Five charged spinless bosons on a sphere

Five charged spinless bosons move on a continuous sphere of radius R = 0.2 bohr. In units of R and ħ²/mR², and with angular momenta l, H = Σ½lᵢ² + ΣV over ten pairs, with V = 0.2/r along the chord r. E is the lowest level of symmetry Sᵉ.

Bounds are rounded outwards (lower ones down, upper ones up); a tiny safety margin can shift even round values. Gaps come from the printed numbers.

Shells l = 0, 1, 2, 3, … have energies 0, 1, 3, 6, … This symmetry first occurs in the configuration s⁵, and has 1, 1, 1, 1, 1, 1, 2, … multiplets at kinetic energies 0, 2, 4, 5, 6, 7, 8, … So r ≤ 2 gives E ≥ 0 + 10 × 0.1 = 1.

In Legendre polynomials 1/r = ΣPₖ and r = 4/3 − (4/5)P₁ − (4/21)P₂ − … By exchange symmetry and angular momentum J, that state and the first of some other symmetries have these numbers of pairs.
pair | J | ⟨1/r⟩ = ⟨P₀⟩ + ⟨P₁⟩ + … | ⟨r⟩ | Sᵉ | P° | Dᵉ | F°
s², symmetric | 0 | 1 | 4/3 | 10 | 6 | 3 | 1
sp, symmetric | 1 | 1 + 1/3 = 4/3 | 16/15 | 0 | 4 | 6 | 6
p², symmetric | 2 | 1 + 0 + 1/25 = 26/25 | 232/175 | 0 | 0 | 1 | 3
For Sᵉ, first order is 0 + 0.2 × (10.0000), so E ≤ 2.001. Bazley's V ≥ Π(ΠV⁻¹Π)⁻¹Π, with Π projecting on this configuration, puts 1/⟨r⟩ for ⟨1/r⟩, giving 0 + 0.2 × (7.5000) ≈ 1.500. The untouched levels start at 2, so E ≥ 1.499.

Projecting V + c on all products under a kinetic cut leaves the others above cut − 10c. For example 1/(V + 2.2) ≈ 0.419 − 0.0288P₁ − 0.0246P₂ − 0.0214P₃ − … Against Rayleigh–Ritz there, relative to the Coulomb shift 1.93:
cut | multiplets | c | lower | upper | gap | time
4 | 2 | 0.2 | 1.754 | 1.948 | 10% | 6 ms
8 | 6 | 0.6 | 1.830 | 1.936 | 5.5% | 30 ms
12 | 13 | 1 | 1.846 | 1.936 | 4.7% | 90 ms
18 | 34 | 1.6 | 1.870 | 1.932 | 3.2% | 0.37 s
24 | 71 | 2.2 | 1.883 | 1.930 | 2.4% | 2.3 s
At the last cut c = 0 would give 1.834. Altogether 1.883 ≤ E ≤ 1.930. In the trial state's main configurations, the projected (and trial) state has weight 0.980 (0.977) in s⁵, 0.018 (0.020) in s³p² and 0.001 (0.002) in s³d², and its pairs average P₁ ≈ −0.045 (−0.048), P₂ ≈ −0.009 (−0.010) and P₃ ≈ −0.003 (−0.004).

The same method encloses those other symmetries' lowest levels.
symmetry | first in | first order | lowest level | against E
P° | s⁴p | 1 + 0.2 × (6.0000 + 5.3333) ≈ 3.267 | [3.090, 3.171] | 1.160 to 1.288 above
Dᵉ | s³p² | 2 + 0.2 × (3.0000 + 8.0000 + 1.0400) ≈ 4.408 | [4.181, 4.269] | 2.251 to 2.386 above
F° | s²p³ | 3 + 0.2 × (1.0000 + 8.0000 + 3.1200) ≈ 5.424 | [5.176, 5.263] | 3.246 to 3.380 above